An infinite checkered ladder of TlSb, with a cell of 10.8 bohr and model ions

The chain runs along x with period a = 10.8 bohr, and each cell holds Tl at (0, 2.7, 0), (1/2, −2.7, 0) and Sb at (0, −2.7, 0), (1/2, 2.7, 0), given as (x/a, y, z) with y and z in bohr. The atoms are clamped model ions, with Z = 3, r_c = 1.15 for Tl, and Z = 5, r_c = 1.05 for Sb. They repel as point charges, and attract an electron by −Z[erf(2r/r_c + 2) + erf(2r/r_c − 2)]/2r. Electrons, N = 16 per cell, move in all of three-dimensional space with kinetic energy p²/2 and repulsion 1/r (atomic units). Bound the ground-state energy per cell, e, in the limit of long periodic supercells. Then do the same for a second geometry (alternating linear chain), with N = 8. That chain runs along x with period a = 10.3 bohr, and each cell holds Tl at (0, 0, 0) and Sb at (1/2, 0, 0), given as (x/a, y, z) with y and z in bohr.

Bounds are rounded outwards (lower ones down, upper ones up). Gaps, percentages and bounds on energy differences come from the printed numbers.

From below. Replace the repulsion by erf(r/s)/r with s = 2, which is smaller and has a positive Fourier transform. Its energy then lies above its tangent at any reference charge (Onsager). Neutralize each ion by Gaussian clouds ∝ exp(−r²/w²), with the charges Tl 3 (w = 2.6); Sb 5 (w = 2). The electrons become independent, and a cloud of charge q adds q erf(r/√(w² + s²))/r to its ion's potential, which makes it short-ranged:

r | 0.6 | 1 | 2 | 4 | 6
Tl | 0.58 | −0.067 | −0.56 | −0.063 | −0.0048
Sb | 1.0 | −0.32 | −0.78 | −0.057 | −0.0022

The constants per cell are −N/(s√π) = −4.514 for the electrons' self-energy, −10.570 for the clouds', and 0.817 from the leftover repulsions Σqq′ erfc(d/√(w² + w′² + s²))/d between sites at distance d. They come from these pairs, at unrounded d:

pair | d | number per cell | energy
Tl–Sb | 5.400 | 6 | 0.781
Tl–Tl | 7.637 | 2 | 0.023
Sb–Sb | 7.637 | 2 | 0.012
others | – | – | 0.0005

Neumann walls can only lower the levels, so cut space at a centred tube of cross-section 18 × 12. Outside it the potential exceeds −0.015, so nothing there lies below the Fermi level, −0.107. Each screened ion's potential is negative from the walls on, so adding its mirror images lowers the potential inside and makes it periodic. Those bands are certified with 4107 cosine and plane waves, where a Schur complement for the others costs 0.0046, and on 14 k-points, where concavity in k costs 0.0035. With both allowances they sum to at least −3.937, and the occupied ones, with all but the farthest waves' part of that complement, are:

band | parity | near k = 0 | sampled range | electrons | energy
1 | even in z | −0.457 | −0.457 to −0.437 | 2 | −0.897
2 | even in z | −0.415 | −0.431 to −0.415 | 2 | −0.843
3 | even in z | −0.239 | −0.282 to −0.239 | 2 | −0.537
4 | even in z | −0.222 | −0.275 to −0.214 | 2 | −0.487
5 | even in z | −0.202 | −0.202 to −0.146 | 2 | −0.344
6 | even in z | −0.178 | −0.178 to −0.139 | 2 | −0.316
7 | odd in z | −0.148 | −0.148 to −0.125 | 2 | −0.277
8 | even in z | −0.132 | −0.132 to −0.048 | 0.57 | −0.072
9 | odd in z | −0.106 | −0.119 to −0.106 | 1.43 | −0.159
The energies total −3.932. Concavity, the farthest waves and rounding take off another 0.005.

From above. Take Bloch orbitals that vanish on the walls (3565 waves, periodic parts frozen around each of 5 k-points). Confining the electric field to the tube can only raise its energy (Thomson), which bounds the electrostatics by an Ewald sum over mirror images, whose cores only repel. The freezing damps exchange at separation r by no more than a factor 1 − (r/29)², and what lies beyond is negative and dropped.

trial state | kinetic | ions and Hartree ≤ | exchange ≤ | e ≤ | time
unpolarized | 4.610 | −15.782 | −3.499 | −14.67 | 4 s

The lower bound depends on the clouds as follows, each with its own s. The sums list the three constants in the order above, and gaps are relative to the trial state's exchange energy.

clouds | s | constants + bands | e ≥ | gap to −14.67, over 3.499 | time
points (w = 0) | 2.8 | −3.224 − 13.702 + 0.107 − 3.039 | −19.86 | 148% | 8 s
Tl 3 (w = 2.6); Sb 5 (w = 2) | 2 | −4.514 − 10.570 + 0.817 − 3.937 | −18.21 | 101% | 8 s

At fixed clouds, s trades two losses, measured here in the best trial state: the dropped repulsion erfc(r/s)/r, mirror images included, and the energy of the density's fluctuations about its mean.

s | dropped repulsion | fluctuations | constants + bands | e ≥
0.9 | 0.298 | 6.79 | −10.030 − 12.187 + 0.425 − 0.839 | −22.64
1.4 | 0.729 | 3.49 | −6.448 − 11.520 + 0.556 − 1.734 | −19.15
2 | 1.49 | 1.90 | −4.514 − 10.570 + 0.817 − 3.937 | −18.21
2.5 | 2.30 | 1.26 | −3.611 − 9.757 + 1.133 − 6.319 | −18.56
3 | 3.22 | 0.893 | −3.009 − 8.982 + 1.545 − 8.948 | −19.40

The walls can also be moved in. The spreads are the electrons' uncertified rms y and z.

tube | potential outside ≥ | e ≥ (Neumann) | spread | e ≤ (Dirichlet) | spread
13 × 7 | −0.46 | −21.57 | some at the floor | −13.87 | 2.99, 1.28
16 × 10 | −0.063 | −18.26 | 3.01, 1.61 | −14.59 | 3.08, 1.52
18 × 12 | −0.015 | −18.21 | 2.98, 1.59 | −14.67 | 3.10, 1.58

So −18.21 ≤ e ≤ −14.67, a gap of 0.221 per electron. Per cell it is 101% of the trial exchange energy and 24% of the upper bound's size. Narrowing the tube to 13 × 7 costs 3.36 below and 0.80 above, and there the proved floor outside, which is not sharp, limits the Fermi level. At s = 2 the two losses make up 42.1% and 53.7% of the gap, and the band sum's allowances 0.2%, which leaves 4.0% for the rest.

The second chain. With s = 2.1 and the clouds Tl 3 (w = 2.7); Sb 5 (w = 2), the pair terms include 0.385 from 2 Tl–Sb at 5.150. In a tube of 12 × 12, the floor outside is −0.0095 and the bands fill to −0.141:

band | parity | near k = 0 | sampled range | electrons | energy
1 | even in y, even in z | −0.464 | −0.464 to −0.456 | 2 | −0.920
2 | even in y, even in z | −0.248 | −0.314 to −0.248 | 2 | −0.571
3 | even in y, even in z | −0.191 | −0.191 to −0.033 | 0.8 | −0.139
4 | even in y, odd in z | −0.151 | −0.151 to −0.138 | 1.6 | −0.234
5 | odd in y, even in z | −0.151 | −0.151 to −0.138 | 1.6 | −0.234
The energies total −2.098. Concavity, the farthest waves and rounding take off another 0.003.

trial state | kinetic | ions and Hartree ≤ | exchange ≤ | e ≤ | time
unpolarized | 2.300 | −7.871 | −1.701 | −7.27 | 2 s

clouds | s | constants + bands | e ≥ | gap to −7.27, over 1.701 | time
points (w = 0) | 2.9 | −1.556 − 6.615 + 0.070 − 1.746 | −9.85 | 152% | 3 s
Tl 3 (w = 2.7); Sb 5 (w = 2) | 2.1 | −2.149 − 5.169 + 0.386 − 2.101 | −9.04 | 104% | 3 s
Tl 1.6 (w = 2.4) + 1.4 (w = 3.1); Sb 5 (w = 2) | 2.1 | −2.149 − 5.162 + 0.400 − 2.123 | −9.04 | 104% | 3 s

s | dropped repulsion | fluctuations | constants + bands | e ≥
0.95 | 0.160 | 3.19 | −4.751 − 6.018 + 0.216 − 0.477 | −11.03
1.5 | 0.400 | 1.60 | −3.009 − 5.643 + 0.279 − 1.026 | −9.40
2.1 | 0.769 | 0.904 | −2.149 − 5.169 + 0.386 − 2.101 | −9.04
2.6 | 1.14 | 0.616 | −1.736 − 4.771 + 0.506 − 3.212 | −9.22
3.2 | 1.62 | 0.419 | −1.410 − 4.322 + 0.683 − 4.628 | −9.68

tube | potential outside ≥ | e ≥ (Neumann) | spread | e ≤ (Dirichlet) | spread
7 × 7 | −0.26 | −9.61 | some at the floor | −6.63 | 1.29, 1.29
10 × 10 | −0.038 | −9.07 | 1.60, 1.60 | −7.21 | 1.53, 1.53
12 × 12 | −0.0095 | −9.04 | 1.57, 1.57 | −7.27 | 1.60, 1.60

So −9.04 ≤ e ≤ −7.27, a gap of 0.221 per electron. Per formula unit (2 in the first cell and 1 in the second), the second energy minus the first lies between −1.71 and 1.84, though the upper bounds alone differ by 0.07.